The Hartree–Fock weight in chloroform, from energy moments

Chloroform, CHCl₃, has the SMILES ClC(Cl)Cl, whose order numbers its heavy atoms. The conformer taken has these (x, y, z) in Å and their images under x → −x: Cl1 (1.45, −0.44, −0.84), C2 (0, 0.11, 0), Cl4 (0, −0.44, 1.67), H on C2 (0, 1.20, 0). Ĥ is the Coulomb Hamiltonian of 8 electrons (50 more are frozen) in 8 orbitals: 17a′² 10a″² 18a′² 11a″² of Hartree–Fock (RHF) in cc-pVDZ, and the span of their 4 most occupied MP2 natural virtuals. Its rounded integrals define a finite-basis problem, not the continuum one. Energies are in mEh, with totals counted from E(RHF) = −1416.938 Eh. The Fock levels are 17a′ −467 (44% on Cl4), 10a″ −466, 18a′ −465 (30% on Cl4), 11a″ −449, 19a′ 405, 20a′ 722, 12a″ 723 and 13a″ 950. Percentages are uncertified weights of orbitals on atoms and, below, of vectors in excitations i → a of the RHF determinant (only the largest are listed).

ψ is the lowest of 900 ¹A′ states (in Cs), with energy E₀. Bound w = |⟨Φ|ψ⟩|², for the RHF determinant Φ, from its Lanczos coefficients a_k (diagonal) and b_k, which encode its energy moments, and a sharp floor under the second level. Bounds are rounded outwards. Widths are taken from the printed bounds; other table entries, intermediate steps and diagnostics use unrounded values.

As exceptions, (V/D)², the share of the variance and the share of the slack come from the printed numbers.

The second ¹A′ level (98% 18a′ → 19a′), rounded down, is β = 603. A verified Cholesky factorization of Ĥ − β plus a rank-one term proves that only ψ lies below it (this step needs the whole matrix, and is not timed below). So w is Φ's whole weight below 603. These are the heaviest excitations in ψ, each with the norm V and mean energy D of its part of ĤΦ, and the first-order weight (V/D)² (all uncertified):
excitation | coupling V | energy D | (V/D)² | weight in ψ
10a″² → 19a′² | 30 | 1261 | 0.00057 | 0.00054
17a′² → 19a′² | 30 | 1263 | 0.00056 | 0.00052
10a″ 11a″ → 12a″ 13a″ | 45 | 2118 | 0.00045 | 0.00045
17a′ 11a″ → 20a′ 13a″ | 40 | 2140 | 0.00035 | 0.00037
10a″² → 12a″² | 36 | 1875 | 0.00037 | 0.00033

Their V² make up 32% of the variance, b₁² = 144.27². With a₁ = 0, Cantelli's inequality gives w ≥ 603²/(603² + 144.27²) ≈ 0.945. Next, a₂ = 1939.01, so the Ritz values are 969.505 ∓ √(969.505² + 144.27²) = −10.68 and 1949.69. As E₀ is below the first, averaging (Ĥ − 1949.69)² in Φ gives w ≤ (144.27² + 1949.69²)/1960.37² ≈ 0.9946 (Gauss). For the other side, the pivots of the Lanczos matrix minus β start from d₁ = −603, with d₂ = 1939.01 − 603 + 144.27²/603 = 1370.5. Closing the chain with a* = β + b₂²/d₂ = 603 + 380.51²/1370.5 = 708.6 makes β an eigenvalue, with the levels −11.9, 603 and 2056.5 (Gauss–Radau) and the lowest eigenvector (1, −0.0824, 0.0435). No spectrum with these moments has less weight below β (Chebyshev–Markov–Stieltjes), so w ≥ 1/(1 + 0.0824² + 0.0435²) ≈ 0.9913.

Repeating this for 6 steps (2 ms to find a_k and b_k), the lowest levels also enclose E₀ (Lehmann, Ritz). The last column uses the uncertified w = 0.993837:
k | a_k | b_k | d_k | a* | E₀ ≥ | E₀ ≤ | w ≥ | w ≤ | width/(1 − w)
1 | 0 | 144 | −603 | 568 | −34.6 | 0 | 0.945 | 1 | 8.9
2 | 1939 | 381 | 1371 | 709 | −11.9 | −10.6 | 0.9913 | 0.9946 | 0.54
3 | 2213 | 955 | 1504 | 1209 | −11.24 | −11.04 | 0.99332 | 0.99401 | 0.11
4 | 3183 | 929 | 1974 | 1040 | −11.123 | −11.098 | 0.99376 | 0.99388 | 0.019
5 | 2879 | 1383 | 1839 | 1642 | −11.1111 | −11.1055 | 0.993820 | 0.993850 | 0.0049
6 | 3861 | 1663 | 2218 | 1849 | −11.1087 | −11.1071 | 0.9938338 | 0.9938426 | 0.0014

At k = 3, 75% of the slack is in the lower bound, whose spectrum puts 0.0012 at 603. The true second level has 3.3×10⁻⁵, and the heaviest excited levels have 0.0012 at 1310 (31% 17a′² → 19a′²), 0.00040 at 1594 (33% 10a″² → 19a′ 20a′) and 0.0014 at 1970 (16% 17a′ 10a″ → 20a′ 12a″), uncertified. Lowering β to 296 or 112 would leave w ≥ 0.9919 or 0.983. Knowing E₀ = −11.11 would give Eckart's w ≥ 603/614.11 ≈ 0.981, and Gordon's w ≤ 1/(1 + (11.11/144.27)²) ≈ 0.995, and then [0.99342, 0.99388] at k = 2, [0.993773, 0.993845] at k = 3 and [0.9938300, 0.9938392] at k = 4.